Exactly solvable pieces for the mixed-spin (1/2, 1) Heisenberg model on a partly triangle-decorated martini lattice, J = (1, 1, 1/3)

Spins 1/2 (A sites) and 1 (B and C sites) sit on the infinite martini lattice with an extra site joined to both ends of each bond of one kind. Its 2D cell has seven sites (A1 to A3, B, C1 to C3), and B(0,−1) is B shifted by (0,−1) cells. Each cell's twelve bonds form three symmetry classes:
class 1, J₁ = 1: A1–A2, A1–A3, A2–A3 (original bonds, making triangles)
class 2, J₂ = 1: A1–C1, A1–C2, A2–C1, A2–C3, A3–C2, A3–C3 (making hexagons)
class 3, J₃ = 1/3: A1–B(0,−1), A2–B, A3–B(−1,0) (original bonds, making three-arm stars)
H = Σ J Sᵢ·Sⱼ counts each bond once, with ħ = 1. Bound the ground-state energy per site, e.

Decimal bounds are rounded outwards (lower ones down, upper ones up). Gaps and percentages come from the printed numbers.

Let cₖ be the mean of ⟨S·S⟩ over class k. The classes have 3/7, 6/7 and 3/7 bonds per site, so e = (3/7)c₁ + (6/7)c₂ + (1/7)c₃. An operator inequality on a small piece, averaged over its symmetry copies, constrains c₁, c₂ and c₃ in any state. Minimizing e under such constraints gives a lower bound. A piece's sites are numbered as listed, and a sum of spins shares its letter with its quantum number.

Single bonds allow −3/4 ≤ c₁ ≤ 1/4 for spins 1/2 and 1/2 and −1 ≤ c₂, c₃ ≤ 1/2 for spins 1/2 and 1, so e ≥ −37/28, with the optimum c = (−3/4, −1, −1).

Stars.
(a) On the three-arm star {A1, C1, C2, B(0,−1)}, K = S₂+S₃+S₄ and T = S₁+K give S₁·K = (1/2)T(T+1) − (1/2)K(K+1) − 3/8, with minimum −2 at (K, T) = (3, 5/2) (next −3/2 at (2, 3/2), then −1 at (1, 1/2)). Its bonds 1–2, 1–3 (class 2) and 1–4 (class 3) give 2c₂ + c₃ ≥ −2, which the last optimum's −3 violates.
(b) On the three-arm star {A1, A2, C1, C2}, K = S₂+S₃+S₄ and T = S₁+K give S₁·K = (1/2)T(T+1) − (1/2)K(K+1) − 3/8, with minimum −7/4 at (K, T) = (5/2, 2) (next −5/4 at (3/2, 1), then −3/4 at (1/2, 0)). Its bonds 1–2 (class 1) and 1–3, 1–4 (class 2) give c₁ + 2c₂ ≥ −7/4, which the last optimum's −11/4 violates.
(c) On the four-arm star {A1, A2, A3, C1, C2}, K = S₂+S₃+S₄+S₅ and T = S₁+K give S₁·K = (1/2)T(T+1) − (1/2)K(K+1) − 3/8, with minimum −2 at (K, T) = (3, 5/2) (next −3/2 at (2, 3/2), then −1 at (1, 1/2)). Its bonds 1–2, 1–3 (class 1) and 1–4, 1–5 (class 2) give 2c₁ + 2c₂ ≥ −2, which the last optimum's −7/2 violates.
By (a), (b) and (c), e = (1/7)(2c₂ + c₃) + (1/7)(c₁ + 2c₂) + (1/7)(2c₁ + 2c₂) ≥ −2/7 − 1/4 − 2/7 = −23/28, now at c = (−1/4, −3/4, −1/2).

Simplices gain nothing, as c = (−1/4, −3/4, −1/2) still satisfies both inequalities kept for these pieces: 3c₁ ≥ −3/4, from equal weights on the triangle {A1, A2, A3}; and c₁ + 2c₂ ≥ −7/4, from equal weights on the triangle {A1, A2, C1}.

Complete multipartite pieces gain nothing, as c = (−1/4, −3/4, −1/2) still satisfies the one inequality kept for these pieces: 2c₁ + 2c₂ ≥ −5/2, from equal weights on the square {A1, A2, A3, C1} (opposite corners first).

Pieces with weighted inner bonds.
(d) On the tailed triangle {A1, C2, A2, C1}, K = S₃+S₄, L = S₂+K and T = S₁+L give 3S₁·L + S₃·S₄ = (3/2)T(T+1) − (3/2)L(L+1) + (1/2)K(K+1) − 5/2, with minimum −19/4 at (K, L, T) = (1/2, 3/2, 1) and (3/2, 5/2, 2) (next −13/4 at (1/2, 1/2, 0) and (3/2, 3/2, 1)). Its bonds 1–3 (class 1) and 1–2, 1–4, 3–4 (class 2), counted with their weights, give 3c₁ + 7c₂ ≥ −19/4, which the last optimum's −6 violates.
(e) On the 5-site piece {A1, C2, B(0,−1), A2, C1}, K = S₄+S₅, L = S₂+S₃+K and T = S₁+L give 3S₁·L + S₄·S₅ = (3/2)T(T+1) − (3/2)L(L+1) + (1/2)K(K+1) − 5/2, with minimum −25/4 at (K, L, T) = (1/2, 5/2, 2) and (3/2, 7/2, 3) (next −19/4 at (1/2, 3/2, 1) and (3/2, 5/2, 2)). Its bonds 1–4 (class 1), 1–2, 1–5, 4–5 (class 2) and 1–3 (class 3), counted with their weights, give 3c₁ + 7c₂ + 3c₃ ≥ −25/4, which the last optimum's −15/2 violates.
(f) On the bow tie {A1, A2, C1, A3, C2}, K = S₂+S₃, L = S₄+S₅, M = K+L and T = S₁+M give 3S₁·M + S₄·S₅ + S₂·S₃ = (3/2)T(T+1) − (3/2)M(M+1) + (1/2)L(L+1) + (1/2)K(K+1) − 31/8, with minimum −5 at (K, L, M, T) = (1/2, 1/2, 1, 1/2), (1/2, 3/2, 2, 3/2) and (3/2, 3/2, 3, 5/2) (next −7/2 at (1/2, 3/2, 1, 1/2) and (3/2, 3/2, 2, 3/2)), up to swapping like groups of sites. Its bonds 1–2, 1–4 (class 1) and 1–3, 1–5, 2–3, 4–5 (class 2), counted with their weights, give 6c₁ + 8c₂ ≥ −5, which the last optimum's −15/2 violates.
By (d), (e) and (f), e = (1/21)(3c₁ + 7c₂) + (1/21)(3c₁ + 7c₂ + 3c₃) + (1/42)(6c₁ + 8c₂) ≥ −19/84 − 25/84 − 5/42 = −9/14, now at c = (1/6, −3/4, −1/2).

Trial states give upper bounds.
Put B, C1, C2 and C3 down and A1, A2 and A3 up in every cell. Then 0 of 3, 6 of 6 and 3 of 3 bonds are antiparallel, so c = (1/4, −1/2, −1/2) and e ≤ −11/28 < −0.3928.
On each antiparallel bond of class 2, with i up and j down, now apply exp(−2iθ SˣᵢSʸⱼ), and write s = sin θ, u = cos θ. These gates commute, and a partner of spin S shortens a site's mean spin by u^(2S). Summing 2S over a site's partners gives m = 4 (A1, A2, A3), 0 (B) and 2 (C1, C2, C3). With g = uᵐ⁻¹, a gated bond's ⟨S·S⟩ is multiplied by gᵢgⱼ + s(gᵢ + gⱼ), and any other's by u^(2S) for each partner that its ends don't share:
  c₁ = (1/4)u⁴
  c₂ = −(1/2)u⁴ − (1/2)su − (1/2)su³
  c₃ = −(1/2)u⁴
At s = 0.37, c ≈ (0.1862, −0.6927, −0.3725) and e ≤ −0.5671.
Or isolate the triangle {A1, A2, C1} and the two-arm star {A3, C2, C3}, repeated in every cell, and leave the other spin unpolarized. Rotation-averaged ground states make all other bonds vanish. On {A1, A2, C1}, T = S₁+S₂+S₃ gives S₁·S₂ + S₁·S₃ + S₂·S₃ = (1/2)T(T+1) − 7/4, with minimum −7/4 at T = 0. On {A3, C2, C3}, K = S₂+S₃ and T = S₁+K give S₁·K = (1/2)T(T+1) − (1/2)K(K+1) − 3/8, with minimum −3/2 at (K, T) = (2, 3/2). So e ≤ (−7/4 − 3/2)/7 = −13/28 < −0.4642.

Each row keeps the pieces above it, except in the last column. Gaps run from the exact fractions above to the −0.5671 of the gated state, relative to its magnitude.
pieces added | inequalities kept for these pieces (the strongest for each left side) | e ≥ | gap | e ≥ from these and single bonds
single bonds | 6 | −1.3215 | 133% | −1.3215
stars | 14 | −0.8215 | 45% | −0.8215
simplices | 2 | −0.8215 | 45% | −0.8929
complete multipartite pieces | 1 | −0.8215 | 45% | −1.1072
pieces with weighted inner bonds | 32 | −0.6429 | 13% | −0.6429
The last column also rests on:
  for simplices, e = (1/7)c₃ + (3/7)(c₁ + 2c₂) ≥ −1/7 − 3/4 = −25/28
  for complete multipartite pieces, e = (3/7)c₂ + (1/7)c₃ + (3/14)(2c₁ + 2c₂) ≥ −3/7 − 1/7 − 15/28 = −31/28
Of the inequalities kept in all rows together, 40 aren't printed above, as no bound in the table needs them.

So −0.6429 ≤ e ≤ −0.5671. The gated state leaves slack 0.4597 in (d), 0.8422 in (e) and 0.5756 in (f). Multiplied by 1/21, 1/21 and 1/42, that is 29%, 53% and 18% of the gap of 0.0758. With e ≤ −0.5671, single bonds and the lettered inequalities force c₁ ≥ −0.521; −0.786 ≤ c₂ ≤ −0.234; c₃ ≤ 0.031.

Varying J₃ alone also uses:
  3c₃ ≥ −5/2, from equal weights on the three-arm star {B, A2, A1(0,1), A3(1,0)}
  6c₁ + 8c₂ + 3c₃ ≥ −13/2, from weights 3 (1–2, 1–3, 1–4, 1–5, 1–6) and 1 (3–4, 5–6) on the 6-site piece {A1, B(0,−1), A2, C1, A3, C2}
The bound is then a broken line:
J₃ | optimal c | e ≥
0 to 5/6 | (1/6, −3/4, −1/2) | −4/7 − (3/14)J₃
5/6 to 2 | (1/9, −7/12, −5/6) | −19/42 − (5/14)J₃